Two-electron density-matrix bounds for formaldonitrone (H₂CNHO), (10e, 9o)

The model geometry is planar Cs, with these bond lengths in Å: C–N 1.30; N–O 1.24; C–H1 1.08; C–H2 1.08; N–H3 1.03. Angles: O–N–C 129°, H1–C–N 118°, H2–C–N 118°, H3–N–C 115°. Dihedral: H1–C–N–O 0°. H is the Coulomb Hamiltonian of 10 electrons in the 9 natural orbitals of a ¹A′ CASSCF/cc-pVDZ solution, with 7 inner orbitals (7 a′) kept full. This finite model is defined by its integrals in double precision, and its lower bounds say nothing about the continuum.

Orbitals (Cs labels; main atomic weights):
1 (a″): π(N–O); O 2p 62%, N 2p 37%
2 (a′): σ(C–N, C–H2); N 2p 22%, N 2s 21%, C 2p 19%
3 (a′): σ(C–H2); C 2p 37%, H2 1s 31%, N 2s 10%
4 (a′): σ(C–N, N–H3); N 2p 56%, H3 1s 25%
5 (a″): mixed π; C 2p 54%, N 2p 24%
6 (a″): π*(C–N, N–O); C 2p 45%, N 2p 38%
7 (a′): σ*(N–H3); H3 1s 52%, N 2s 18%
8 (a′): σ*(C–N, C–H2); C 2s 34%, N 2p 20%, H2 1s 18%
9 (a′): σ*(C–N, C–H2); C 2p 44%, H2 1s 35%

The determinant Φ with occupations |222220000⟩ lies at −168.8232 hartree. E is H's lowest singlet eigenvalue, in millihartree (mEh) from there, and −E will be called the correlation energy. How closely does each positivity condition bound E, and what does it forbid?

Energy bounds are rounded outwards (lower ones down, upper ones up). The gaps and percentages that follow come from the printed numbers, and are rounded down where marked ≥.

⟨H⟩ is linear in the one- and two-electron density matrices (the moments), so its minimum under conditions that every state obeys is a lower bound, here certified in interval arithmetic. The minimizing moments are called the optimum. With annihilators a, occupations n = a†a and their total N, ⟨B†B⟩ ≥ 0 for any linear combination B of monomials aa (D), a†a† (Q) or a†a (G). For aaa (T1) or a†aa (T2), the three-electron terms cancel in ⟨B†B + BB†⟩ ≥ 0. The moments are spin-invariant, and obey the sum rules ⟨X(N − 10)⟩ = ⟨XS_z⟩ = 0 for X = 1 or a†a. So the 10 electrons form 15 singlet and 30 triplet pairs, and the 8 holes 10 and 18. The 918 distinct moments fill blocks of these sizes.
operators | A′ | A″
D, Q, spin 0 | 27 | 18
D, Q, spin 1 | 18 | 18
G, spin 0 | 45 | 36
G, spin 1 | 45 | 36
T1, spin 1/2 | 124 | 116
T1, spin 3/2 | 38 | 46
T2, spin 1/2 | 378 | 351
T2, spin 3/2 | 162 | 162

H couples Φ by V = 146 mEh to a function with occupations |222202000⟩ that lies Δ = 577 above it, so those two alone reach about Δ/2 − √(V² + Δ²/4) = −35. Full CI (2,688 ¹A′ functions) gives a state Ψ with the leading weights |222220000⟩ 0.923, |222202000⟩ 0.036, |022222000⟩ 0.0040, |222020200⟩ 0.0031, |212211010⟩ 0.0027, |222111010⟩ 0.0026 and occupations 1.988, 1.985, 1.979, 1.976, 1.913, 0.099, 0.022, 0.021, 0.017. Ψ proves E ≤ −118.856 and is numerically exact, so a lower bound's gap to that is its own slack. Among cheaper upper bounds, CISD (123 functions) gives −112.3, CISDT (545 functions) gives −113.1 and CISDTQ (1,401 functions) gives −118.734.

In the ladder, Pauli caps each spin orbital at one electron. An eigenvalue is the least value of a condition's mean square over B with coefficients of norm 1, and the last column has those below −10⁻⁵ of the next two conditions, at each optimum.
conditions | E ≥ | gap | gap over −E | seconds | eigenvalues
D | −7012 | 6893.144 | 5800% | 0.9 | Q −4.0, G −20
D+Pauli | −5118 | 4999.144 | 4206% | 0.7 | Q −1.0, G −6.5
DQ | −825 | 706.144 | 594% | 0.9 | G −2.5, T1 −0.46
DG | −147.0 | 28.144 | 24% | 1.3 | Q −0.067, T1 −0.064
DQG | −130.22 | 11.364 | 9.6% | 1.5 | T1 −0.0055, T2 −0.0092
DQG+T1 | −122.48 | 3.624 | 3.0% | 3.6 | T2 −0.0020
DQG+T2 | −119.196 | 0.340 | 0.29% | 27 | –
DQG+T1+T2 | −119.196 | 0.340 | 0.29% | 31 | –

D alone lets orbital 3 [σ(C–H2)] hold 4.46 electrons, and Pauli closes 27% of the D gap.

The D+Pauli optimum violates Q, for example on orbital 1 [π(N–O)]. For B = a†₁↑a†₁↓, B†B = (1−n₁↑)(1−n₁↓) = 1 − n₁↑ − n₁↓ + n₁↑n₁↓ has the mean 0.004 in Ψ, but −0.996 in that optimum. In all, Q closes 86% of the D+Pauli gap. Imposing this inequality alone gives E ≥ −4979, or 3.2% of the gain from Q.

The DQ optimum violates G, for example on orbitals 2 [σ(C–N, C–H2)], 3 [σ(C–H2)], 5 [mixed π] and 6 [π*(C–N, N–O)]. Take B₁ = a†₃↓a₆↓ and B₂ = a†₂↑a₅↑.
rounded mean of | Ψ | DQ
B₁†B₁ = (1−n₃↓)n₆↓ = n₆↓ − n₃↓n₆↓ | 0.001 | 0.077
B₂†B₂ = (1−n₂↑)n₅↑ = n₅↑ − n₂↑n₅↑ | 0.007 | −0.050
B₁†B₂ = a†₆↓a₃↓a†₂↑a₅↑ = −a†₂↑a†₆↓a₅↑a₃↓ | 0.000 | −0.338
The last column's −0.050 for B₂ is already impossible, and the cross term makes it worse. For B = B₁ + B₂, ⟨B†B⟩ = 0.077 − 0.050 − 2×0.338 = −0.649, against 0.008 in Ψ. In all, G closes 98% of the DQ gap. Imposing this 2×2 block alone gives E ≥ −820, or 0.7% of the gain from G. All of G on these 4 orbitals gives E ≥ −806, or 2.7% of that gain.

The DG optimum violates Q, for example on orbitals 1 [π(N–O)], 5 [mixed π] and 6 [π*(C–N, N–O)]. Take B₁ = a†₆↑a†₆↓, B₂ = a†₅↑a†₅↓ and B₃ = a†₁↑a†₁↓.
rounded mean of | Ψ | DG
B₁†B₁ = (1−n₆↑)(1−n₆↓) = 1 − n₆↑ − n₆↓ + n₆↑n₆↓ | 0.944 | 0.910
B₂†B₂ = (1−n₅↑)(1−n₅↓) = 1 − n₅↑ − n₅↓ + n₅↑n₅↓ | 0.038 | 0.057
B₃†B₃ = (1−n₁↑)(1−n₁↓) = 1 − n₁↑ − n₁↓ + n₁↑n₁↓ | 0.004 | 0.011
B₁†B₂ = a₆↓a₆↑a†₅↑a†₅↓ = a†₅↑a†₅↓a₆↓a₆↑ | −0.188 | −0.218
B₁†B₃ = a₆↓a₆↑a†₁↑a†₁↓ = a†₁↑a†₁↓a₆↓a₆↑ | −0.063 | −0.121
B₂†B₃ = a₅↓a₅↑a†₁↑a†₁↓ = a†₁↑a†₁↓a₅↓a₅↑ | 0.012 | −0.026
For B = B₁ + 2B₂ + 2B₃, the last column gives ⟨B†B⟩ = 0.910 + 4×0.057 + 4×0.011 − 4×0.218 − 4×0.121 − 8×0.026 = −0.382, against 0.204 in Ψ. In all, Q closes 60% of the DG gap. Imposing this 3×3 block alone gives E ≥ −142.1, or 29% of the gain from Q. All of Q on these 3 orbitals gives E ≥ −136.30, or 64% of that gain.

The DQG optimum violates T1, for example on orbitals 1 [π(N–O)], 5 [mixed π] and 6 [π*(C–N, N–O)]. Take B₁ = a₅↑a₁↓a₁↑ and B₂ = a₆↓a₆↑a₅↑ (braces are anticommutators).
rounded mean of | Ψ | DQG
{B₁†, B₁} = n₁↑n₁↓n₅↑ + (1−n₁↑)(1−n₁↓)(1−n₅↑) = 1 − n₁↑ − n₁↓ − n₅↑ + n₁↑n₁↓ + n₁↑n₅↑ + n₁↓n₅↑ | 0.9491 | 0.9432
{B₂†, B₂} = n₅↑n₆↑n₆↓ + (1−n₅↑)(1−n₆↑)(1−n₆↓) | 0.0050 | 0.0044
{B₁†, B₂} = [n₅↑ + (1−n₅↑)]a†₁↑a†₁↓a₆↓a₆↑ = a†₁↑a†₁↓a₆↓a₆↑ | −0.0625 | −0.0710
In the last column the cross term's size exceeds the Cauchy–Schwarz limit √(0.9432×0.0044) = 0.0644. For B = B₁ + 11B₂, ⟨B†B + BB†⟩ = 0.9432 + 121×0.0044 − 22×0.0710 = −0.0864, against 0.1791 in Ψ. In all, T1 closes 68% of the DQG gap. Imposing this 2×2 block alone gives E ≥ −130.20, or 0.3% of the gain from T1. All of T1 on these 3 orbitals gives E ≥ −130.18, or 0.5% of that gain.

The DQG optimum violates T2, for example on orbitals 4 [σ(C–N, N–H3)], 5 [mixed π] and 6 [π*(C–N, N–O)]. Take B₁ = a†₄↓a₆↓a₅↑ and B₂ = a†₄↑a₆↑a₅↑.
rounded mean of | Ψ | DQG
{B₁†, B₁} = (1−n₄↓)n₅↑n₆↓ + n₄↓(1−n₅↑)(1−n₆↓) = n₄↓ − n₄↓n₅↑ − n₄↓n₆↓ + n₅↑n₆↓ | 0.0045 | 0.0030
{B₂†, B₂} = (1−n₄↑)n₅↑n₆↑ + n₄↑(1−n₅↑)(1−n₆↑) | 0.0019 | −0.0002
{B₁†, B₂} = −[n₅↑ + (1−n₅↑)]a†₄↑a†₆↓a₆↑a₄↓ = −a†₄↑a†₆↓a₆↑a₄↓ | −0.0008 | −0.0015
The last column's −0.0002 for B₂ is already impossible, and the cross term makes it worse. For B = B₁ + 2B₂, ⟨B†B + BB†⟩ = 0.0030 − 4×0.0002 − 4×0.0015 = −0.0038, against 0.0089 in Ψ. In all, T2 closes 97% of the DQG gap. Imposing this 2×2 block alone gains next to nothing. All of T2 on these 3 orbitals gives E ≥ −130.19, or 0.3% of the gain from T2.

T2 closes 91% of the DQG+T1 gap. Its eigenvalue −0.0020 at that optimum belongs to B = 0.58 a†₅↓a₆↓a₅↑ − 0.34 n₅↑a₆↑ − 0.29 n₆↓a₆↑ + 0.24 n₅↓a₆↑ + 0.15 a†₄↓a₆↓a₄↑ + …

The optima's moments, here and above, are uncertified. In this selection, n with no arrow counts both spins, and S is an orbital's spin.
rounded mean of | Ψ | DQG+T1+T2 | DQG+T1 | DQG | DQ
n₁ | 1.988 | 1.988 | 1.987 | 1.985 | 1.721
n₂ | 1.985 | 1.984 | 1.984 | 1.982 | 1.279
n₃ | 1.979 | 1.979 | 1.978 | 1.976 | 1.127
n₄ | 1.976 | 1.976 | 1.974 | 1.974 | 1.240
n₅ | 1.913 | 1.913 | 1.910 | 1.902 | 1.328
n₆ | 0.099 | 0.099 | 0.103 | 0.112 | 0.869
n₇ | 0.022 | 0.022 | 0.023 | 0.024 | 0.824
n₈ | 0.021 | 0.022 | 0.022 | 0.024 | 0.782
n₉ | 0.017 | 0.018 | 0.018 | 0.021 | 0.830
a†₆↑a†₆↓a₅↓a₅↑ | −0.188 | −0.187 | −0.190 | −0.197 | −0.112
a†₆↑a†₆↓a₁↓a₁↑ | −0.063 | −0.063 | −0.066 | −0.071 | −0.018
a†₇↑a†₇↓a₄↓a₄↑ | −0.057 | −0.057 | −0.058 | −0.064 | −0.110
S₅·S₆ | −0.005 | −0.005 | −0.005 | −0.004 | 0.008

So −119.196 ≤ E ≤ −118.856. CISD provably holds at least 112.3/130.22 ≥ 86.2% of the correlation energy by DQG, and 112.3/119.196 ≥ 94.2% by DQG+T1+T2.